Zero-point energy of ¹⁹F₂⁺ from local energies

The ²Π state of ¹⁹F₂⁺, not rotating and with electron spin ignored, is modelled in cm⁻¹ on the whole line by

H = −9.388 d²/dx² + V, V = 33310y² − 200y³ + 1000y⁴, y = 1 − e⁻ˣ < 1.

Here x = 2.3(r − 1.312) for a bond length r in Å, and the reduced mass 9.4992 u gives the kinetic coefficient K = 9.388. V was fitted to CCSD(T)/def2-TZVPP energies from 1.11 to 1.61 Å (rms error 4 cm⁻¹ about its unrounded minimum) and made to keep a single well outside that range; the rounded numbers define H.

Enclose the lowest eigenvalue E₀, and test the spectroscopic formulas for ¹⁹F₂⁺ against it. All claims are about this model, not about experiment.

Bounds, including any figure marked "at least", are rounded outwards (lower ones down, upper ones up). Slacks and percentages come from the printed numbers.

Expanding, V = 33310(x² − 1.006x³ + 0.6224x⁴ + …). Perturbation theory then gives levels Y₀₀ + ωₑ(v + ½) − ωₑxₑ(v + ½)², with ωₑ = 2√(9.388·33310) = 1118.41724, ωₑxₑ = 9.05043 and Dunham's constant Y₀₀ = 0.11266.

A Morse curve D(y − η)² has levels (2v + 1)√(KD)(1 − η) − K(v + ½)². With D = 33315 and η = 2.3×10⁻⁵, V minus that curve is about −1.762×10⁻⁵ + 1.532y − 5y² − 200y³ + 1000y⁴, which is at least −0.06 (lowest at y = −0.050). So

E₀ ≥ √(9.388·33315)·0.999977 − 9.388/4 − 0.06 ≥ 556.83.

For A = d/dx + W(y), H = K A†A + U with U = V − KW² + K(1 − y)dW/dy, so E₀ ≥ min U. A linear W repeats the Morse comparison. A term wy² in W would cancel the −200y³ at w ≈ −0.179, and keeps U bounded below for |w| < √(1000/9.388) = 10.3. Take

W = −0.503 + 59.583y − 0.18y²,
U ≈ 556.99 − 0.02349y − 16.98y² + 1.371y³ + 999.7y⁴.

U has minima 556.919 at y = −0.092 and 556.917 at y = 0.092, so E₀ ≥ 556.91. That removes 35% of the Morse bound's slack. It is still 0.15 under the best upper bound below, 557.057267. In an uncertified grid solution the discarded K⟨A†A⟩ accounts for 9.8×10⁻⁵ cm⁻¹, and the rest is the mean of U above the bound.

From above, take φ = exp(−59.1x − 59.6e⁻ˣ). Integrating by parts, 119.2⟨yⁿ⁺¹⟩ = (1 − n)⟨yⁿ⟩ + n⟨yⁿ⁻¹⟩, so ⟨y⟩ = 0.008389, ⟨y²⟩ = 0.00838926174, ⟨y³⟩ = 7.0380×10⁻⁵ and ⟨y⁴⟩ = 0.000209958. The kinetic energy is 9.388·59.1/2, and

E₀ ≤ ⟨H⟩ ≈ 277.415400 + 279.446309 − 0.014076 + 0.209958, at most 557.05760.

The local energy Hφ/φ ≈ 557.18 − 37.68y² − 200y³ + 1000y⁴ has variance σ² = 0.68213. Also V ≥ 33300y² − 1, which puts E₁ above 1655. Temple's inequality, E₀ ≥ ⟨H⟩ − σ²/(E₁ − ⟨H⟩), then lowers ⟨H⟩ by 0.68213/(1655 − 557.05760) ≈ 0.000621, to E₀ ≥ 557.05696.

Now multiply φ by a polynomial F(y). Any positive ψ gives Barta's bound E₀ ≥ min Hψ/ψ, which is the factorization with W = −ψ′/ψ; a linear program chooses F for it. Temple's bound uses the F of lowest energy (Ritz's). Each slack is the distance below 557.057267, relative to the anharmonic shift |E₀ − ωₑ/2| = 2.15.

degree ≤ | Barta | slack | Temple | slack | Ritz (upper) | time
0 | 555.5 | 72% | 557.05696 | 0.014% | 557.05760 | 200 ms
2 | 556.79 | 12% | 557.05703 | 0.011% | 557.057349 | 400 ms
4 | 556.94 | 5.5% | 557.057263 | 0.00019% | 557.057267 | 500 ms
6 | 557.0546 | 0.12% | 557.057266 | 4.7×10⁻⁵% | 557.057267 | 700 ms
8 | 557.057183 | 0.0039% | 557.057266 | 4.7×10⁻⁵% | 557.057267 | 1.2 s

Barta's certificate for degree ≤ 4 is F = 1 + 0.00316y + 0.01y² + 0.072y³ + 0.014y⁴. Its local energy dips to 556.942 at y = −0.093 and 556.941 at y = 0.083, while φ has an rms width of 0.091 in y. Sturm's theorem shows that neither F nor (H − 556.94)(Fφ)/φ has a root with y ≤ 1.

Barta's bound passes Temple's for φ alone at degree 8. For ¹⁹F₂⁺ the best enclosure is 557.057266 ≤ E₀ ≤ 557.057267 cm⁻¹. Hence ωₑ/2 = 559.21 is too high by at least 2.1, ωₑ/2 − ωₑxₑ/4 = 556.946 is too low by at least 0.11 and ωₑ/2 − ωₑxₑ/4 + Y₀₀ = 557.05867 is too high by at least 0.0014.

Gaps and ratios use the printed bounds unless stated. Intermediate decimals and uncertified values are each rounded from full precision. The final lower bound is the table's at degree 6, and the worked certificates are lower rungs.